Weighted cluster bounds for the Kondo–Hubbard model on the square lattice at n = 1

Spin-½ electrons move on an infinite two-dimensional lattice. Each site i also has a localized spin ½, labelled i′. The bond vectors, in the lattice basis, are (1,0), (0,1). Each site has four bonds.

  H = −Σ_bonds t T_ij + Σ_sites [(U/2) q_i² + J_K S_i·S_i′],

with T_ij = Σ_σ (c†_iσ c_jσ + h.c.), q_i = n_i − 1 and S_i the spin at i. Here t = 1, U = 8 and J_K = −2. There is n = 1 electron per site, and e is the ground-state energy per site. How well do clusters of 2 to 6 sites, and stars, bound e from below?

Bounds are rounded outwards (lower ones down, upper ones up), and levels are rounded down unless marked “about”. Unless stated otherwise, gaps and percentages come from the printed numbers.

Single bonds. Sharing each site's terms equally among its bonds writes H as a sum of two-site operators h.
  2 per cell: h = −T_12 − 0.5(S_1·S_1′ + S_2·S_2′) + (q_1² + q_2²). With N = 0 to 4 electrons the lowest levels are 2, −0.125, −1.3115, −0.125 and 2.
The minima add, so e ≥ 2 × (−1.3115) = −2.6230.

Stars. Give each site its own terms and half of each of its bonds. Its neighbours then enter through a single orbital 2, with hopping ½√(Σt²).
  Σt² = 4 × 1², so h = −T_12 − 2 S_1·S_1′ + 4 q_1², with lowest levels 4, 1.75 − 0.25√97 ≥ −0.7123, −1.1314, 1.75 − 0.25√97 ≥ −0.7123 and 4 for N = 0 to 4.
So e ≥ −1.1314.

Upper bounds come from trial states. Uncorrelated sites, filled at random so as to minimize just the on-site terms, have energy −0.5. A Fermi sea among frozen local spins (hardly any net spin) gives e ≤ −0.9179. Separate strips holding 4/5 of the bonds, in matrix-product states of bond dimension 50, give e ≤ −0.8458. A gap is the distance from a lower bound to −0.9179, relative to the energy −0.5 + 0.9179 = 0.4179 gained over the uncorrelated sites.

Anderson's clusters. Averaging a ground state over the lattice's symmetries keeps its energy and gives equivalent terms equal means. So if a cluster operator h has the same total coefficient, for each type of term, as one cell of H, then e = ⟨h⟩, which is at least the lowest level λ of h over all sectors of particle number and Sᶻ. Particle–hole symmetry makes a chemical potential unnecessary. A cluster's means refer to the lowest state of h, or to a mixture if there are several. The table gives the lower bound on e when each total is shared equally, and when the shares are optimized. Sites are named by position, so 10 is the site at (1,0).
row | sites | shape | bonds | largest sector | equal weights | optimized | gap | seconds
(a) | 00 01 10 | path | 2 | 56 | −1.8988 | −1.6861 | 184% | <0.1
(b) | 00 01 10 11 | 4-ring | 4 | 346 | −1.4058 | −1.4058 | 117% | <0.1
(c) | 00 01 02 11 | star | 3 | 346 | −1.6562 | −1.3243 | 97% | 0.3
(d) | 00 01 02 10 11 | 4-ring, one dangling site | 5 | 2252 | −1.4006 | −1.2642 | 83% | 2
(e) | 01 10 11 12 21 | star | 4 | 2252 | −1.5304 | −1.1314 | 51% | 2
(f) | 00 01 02 10 11 12 | two 4-rings | 7 | 15184 | −1.2841 | −1.1987 | 67% | 49
(g) | 01 02 10 11 12 21 | 4-ring, two dangling sites | 6 | 15184 | −1.3779 | −1.1233 | 49% | 76
With equal weights (e) loses to some smaller cluster. Optimized, (d) with 5 sites beats every equal-weight row. At equal size, optimized (c) beats (b), (e) beats (d) and (g) beats (f) despite having fewer bonds.

Number the sites as listed, from 1. Row (a) has bonds 12 13. Its optimized weights round to
  h = −2(T_12 + T_13)/2 − 1.95 S_1·S_1′ − 0.05(S_2·S_2′ + S_3·S_3′)/2 + 3.97 q_1² + 0.03(q_2² + q_3²)/2.
With 0, 1, 2, … electrons the lowest levels are about 4.00, −0.87, −1.670, −1.686, −1.670, −0.87, 4.00. The proved minimum gives e ≥ −1.6861.

Row (c) has bonds 12 23 24. Its optimized weights round to
  h = −2(T_12 + T_23 + T_24)/3 − 0.03(S_1·S_1′ + S_3·S_3′ + S_4·S_4′)/3 − 1.97 S_2·S_2′ + 0.02(q_1² + q_3² + q_4²)/3 + 3.98 q_2².
The levels are about 4.00, −0.75, −1.309, −1.317, −1.324, −1.317, −1.309, −0.75, 4.00. The proved minimum gives e ≥ −1.3244. A separate certificate, not shown, has less rounded coefficients, and its own minimum over all particle numbers gives −1.3243.

Row (d) has bonds 12 14 23 25 45. Its optimized weights round to
  h = −1.17(T_12 + T_25)/2 − 0.43(T_14 + T_45)/2 − 0.4 T_23 − 0.43(S_1·S_1′ + S_5·S_5′)/2 − 1.37 S_2·S_2′ − 0.15 S_3·S_3′ − 0.05 S_4·S_4′ + 0.75(q_1² + q_5²)/2 + 2.86 q_2² − 0.1 q_3² + 0.49 q_4².
The levels are about 4.00, 0.53, −0.44, −0.92, −1.266, −1.264, −1.266, −0.92, −0.44, 0.53, 4.00. The proved minimum gives e ≥ −1.2665. A separate certificate with less rounded coefficients gives −1.2642.

Row (e) has bonds 13 23 34 35. In its certificate, h is the sum over rows of the coefficient times the average of the operators.
operators | equal share | mean at equal shares (uncertified) | optimized coefficient, rounded
S_i·S_i′, total −2:
  S_1·S_1′, S_2·S_2′, S_4·S_4′, S_5·S_5′ | 4/5 | 0.22 | −0.02
  S_3·S_3′ | 1/5 | 0.14 | −1.98
q_i², total 4:
  q_1², q_2², q_4², q_5² | 4/5 | 0.10 | 0.03
  q_3² | 1/5 | 0.30 | 3.97
The terms that leave no choice add −2(T_13 + T_23 + T_34 + T_35)/4.
The levels are about 4.00, −0.68, −1.109, −1.116, −1.124, −1.131, −1.124, −1.116, −1.109, −0.68, 4.00. The proved minimum gives e ≥ −1.1314. Equal weights let ⟨q_3²⟩ exceed ⟨q_1²⟩ by 0.20, and the optimum brings both to about 0.12.

Reweighting (e) gains 0.3990, or 65% of its gap at equal weights. By the unrounded bounds of separate runs, reweighting only q_i² gives 87% of that gain and only S_i·S_i′ gives 20%.

The gap 0.2135 of (e) splits among the terms of H by the difference of their uncertified means:
term | coefficient per site | mean in the bound | in the best trial state | part of the gap
T_ij | −2 | 0.594 | 0.394 | 0.400
S_i·S_i′ | −2 | 0.204 | 0.229 | −0.050
q_i² | 4 | 0.116 | 0.082 | −0.136

Result: −1.1233 ≤ e ≤ −0.9179, a gap of 49%. The lower bound comes from row (g), by a separate certificate that is not shown.